Error bounds on the C3–N4 π bond order in acrylonitrile

Acrylonitrile, C₃H₃N, is the planar all-trans zigzag CH₂–CH(CN), numbered 1 to 2 in that order, with C3–N4 on C2. Its chain bonds lie in the yz plane at ±30° to +y, with the even atoms towards +z, and all its angles are 120° (180° at a triple bond), with the zigzag continued by the CN on C2. It has C1–C2 = 1.34, C2–C3 = 1.43, C3–N4 = 1.16 and C–H = 1.09 Å. Ĥ is the Coulomb Hamiltonian of 4 π electrons (24 more are frozen) in 4 orbitals: π₁² π₂² of Hartree–Fock (RHF) in cc-pVDZ, and the 2 virtual π combinations closest to the STO-3G space. Its rounded integrals define a finite-basis problem, not the continuum one. Energies are in mEh, with totals counted from E(RHF) = −169.780 Eh. The Fock levels are π₁ −516 (40% on C3), π₂ −393 (36% on C1), π₃ 186 (46% on C1) and π₄ 403 (42% on C3). Percentages are uncertified weights of orbitals on atoms and, below, of vectors in excitations i → a of the RHF determinant (only the largest are listed).

ψ is the lowest of 20 ¹A′ states (in Cs), and A is the C3–N4 π bond order, ½(u†v + v†u) summed over spin, for their atomic p_x orbitals u and v. Operators are projected on these states. Atomic orbitals are the valence STO-3G functions, projected on the active orbitals and Löwdin-orthogonalized. Enclose ⟨A⟩ in ψ from the means E, a and standard deviations σ, Δ of Ĥ, A in trial states φ: the normalized Møller–Plesset wavefunctions through a given order. A sharp floor under the second level may be used. Bounds are rounded outwards. Widths are taken from the printed bounds; other table entries, intermediate steps and diagnostics use unrounded values.

As an exception, ratios quoted in the text come from the printed numbers. Bounds on sin θ are rounded up, and the worst-case cos θ down.

The one-electron matrix of A has the rounded eigenvalues −0.5, 0 (×2), 0.5. Filling the unrounded ones from either end with 2 pairs gives A₋ = −1 ≤ A ≤ A₊ = 1. Shell by shell, RHF gives 2×0.3486 (π₁) + 2×0.1289 (π₂) ≈ 0.955. The determinant's Δ² = 2×0.0940² (π₂ → π₄) + 2×0.0437² (π₁ → π₃) + 2×0.0285² (π₂ → π₃) + 2×0.0137² (π₁ → π₄) ≈ 0.153², and its σ² = 206² is 32% π₁ π₂ → π₃ π₄, 20% π₂² → π₃² and 15% π₁² → π₄². The second ¹A′ level (29% π₁ → π₃), rounded down, is β = 337. A verified Cholesky factorization of Ĥ − β plus a rank-one term proves that only ψ lies below it (this step needs the whole matrix, and is not timed below).

Write ψ = φ cos θ + χ sin θ, with χ ⊥ φ. Any admixture of levels above β adds to the spread of φ's energy, so (Temple, Eckart) tan θ ≤ σ/(β − E), which for order 1 is 92.03/(337 + 41.2): at worst, sin θ = 0.2365 and cos θ = 0.9716. If B ⪰ 0 has mean b in φ, Cauchy–Schwarz gives ⟨B⟩ ≥ ⟨ψ|B|φ⟩²/b ≥ (b cos θ − Δ sin θ)²/b for a positive bracket (Weinhold). Here a = 0.937 and Δ = 0.2380. For B = A + 1 the bracket is 1.937×0.9716 − 0.2380×0.2365 = 1.826, so ⟨A⟩ ≥ −1 + 1.826²/1.937 ≈ 0.72. For B = 1 − A the bracket is 0.063×0.9716 − 0.2380×0.2365 = 0.005, which adds next to nothing to A₊.

The same steps for each trial state, with the milliseconds taken to find it, give:
φ | dimension | ms | E | σ | a | Δ | sin θ ≤ | lower | upper
RHF | 1 | <0.1 | 0.0 | 206 | 0.955 | 0.153 | 0.522 | 0.29 | A₊
order 1 | 15 | <0.1 | −41.2 | 92.0 | 0.937 | 0.238 | 0.237 | 0.72 | A₊
order 2 | 20 | 0.1 | −49.6 | 44.6 | 0.921 | 0.301 | 0.115 | 0.82 | 0.98
order 3 | 20 | 0.1 | −51.5 | 22.3 | 0.912 | 0.330 | 0.0573 | 0.868 | 0.946
order 4 | 20 | 0.2 | −51.9 | 11.0 | 0.907 | 0.343 | 0.0284 | 0.886 | 0.926
order 6 | 20 | 0.2 | −52.0 | 2.48 | 0.9041 | 0.352 | 0.00639 | 0.8995 | 0.9086
order 8 | 20 | 0.3 | −52.0 | 0.530 | 0.9034 | 0.353 | 0.00137 | 0.9024 | 0.9044

The RHF value, 0.95502, is first excluded by order 3, and order 8 proves that correlation in this space lowers ⟨A⟩ by 0.0506 to 0.0527. The width at order 8 is 3.9% of 0.0518, the distance from RHF's 0.9550 to the uncertified true 0.9032.

Diagonalization (uncertified) gives E₀ = −52.05 and ⟨A⟩ = 0.90322, and locates the slack. For some of the trial states, the table compares the bound on sin θ that an exact E₀ would allow with the true value, and then shows what the error χ is made of and how much it changes ⟨A⟩:
φ | E − E₀ | Eckart's √((E − E₀)/(β − E₀)) | true sin θ | χ | unsigned cosine of χ and (A − a)φ | linear term, sin 2θ ⟨χ, Aφ⟩ | ⟨A⟩ − a
order 1 | 11 | 0.17 | 0.12 | 87% doubles | 0.38 | −0.022 | −0.034
order 2 | 2.4 | 0.079 | 0.058 | 76% doubles | 0.43 | −0.015 | −0.018
order 3 | 0.55 | 0.038 | 0.027 | 68% doubles | 0.45 | −0.0080 | −0.0086
order 4 | 0.12 | 0.018 | 0.013 | 63% doubles | 0.46 | −0.0040 | −0.0041
order 6 | 0.0059 | 0.0039 | 0.0029 | 64% doubles | 0.42 | −0.00086 | −0.00086

At order 2, the bound on sin θ is 2.0 times the truth: it allows for an error only 389 above E₀, while the root-mean-square excitation is 774.

With order 8's sin θ ≤ 0.00137, the same quantity at some other places is bounded too:
place | range | RHF | a | Δ | lower | upper
C1–C2 | [−1, 1] | 0.9552 | 0.8907 | 0.385 | 0.8896 | 0.8918
C2–C3 | [−1, 1] | 0.2823 | 0.2708 | 0.504 | 0.2694 | 0.2723

This proves the order C2–C3 < C1–C2 < C3–N4.

Varying C2–C3, with new orbitals, order 8 gives:
C2–C3 | β − E | σ | sin θ ≤ | range | a | Δ | lower | upper
1.30 Å | 365 | 0.685 | 0.00188 | [−1, 1] | 0.8800 | 0.365 | 0.8786 | 0.8814
1.43 Å | 389 | 0.530 | 0.00137 | [−1, 1] | 0.9034 | 0.353 | 0.9024 | 0.9044
1.60 Å | 420 | 0.438 | 0.00105 | [−1, 1] | 0.9205 | 0.345 | 0.9197 | 0.9213
1.70 Å | 434 | 0.418 | 0.000963 | [−1, 1] | 0.9264 | 0.343 | 0.9257 | 0.9272

So ⟨A⟩ rises at each step from 1.30 Å to 1.70 Å.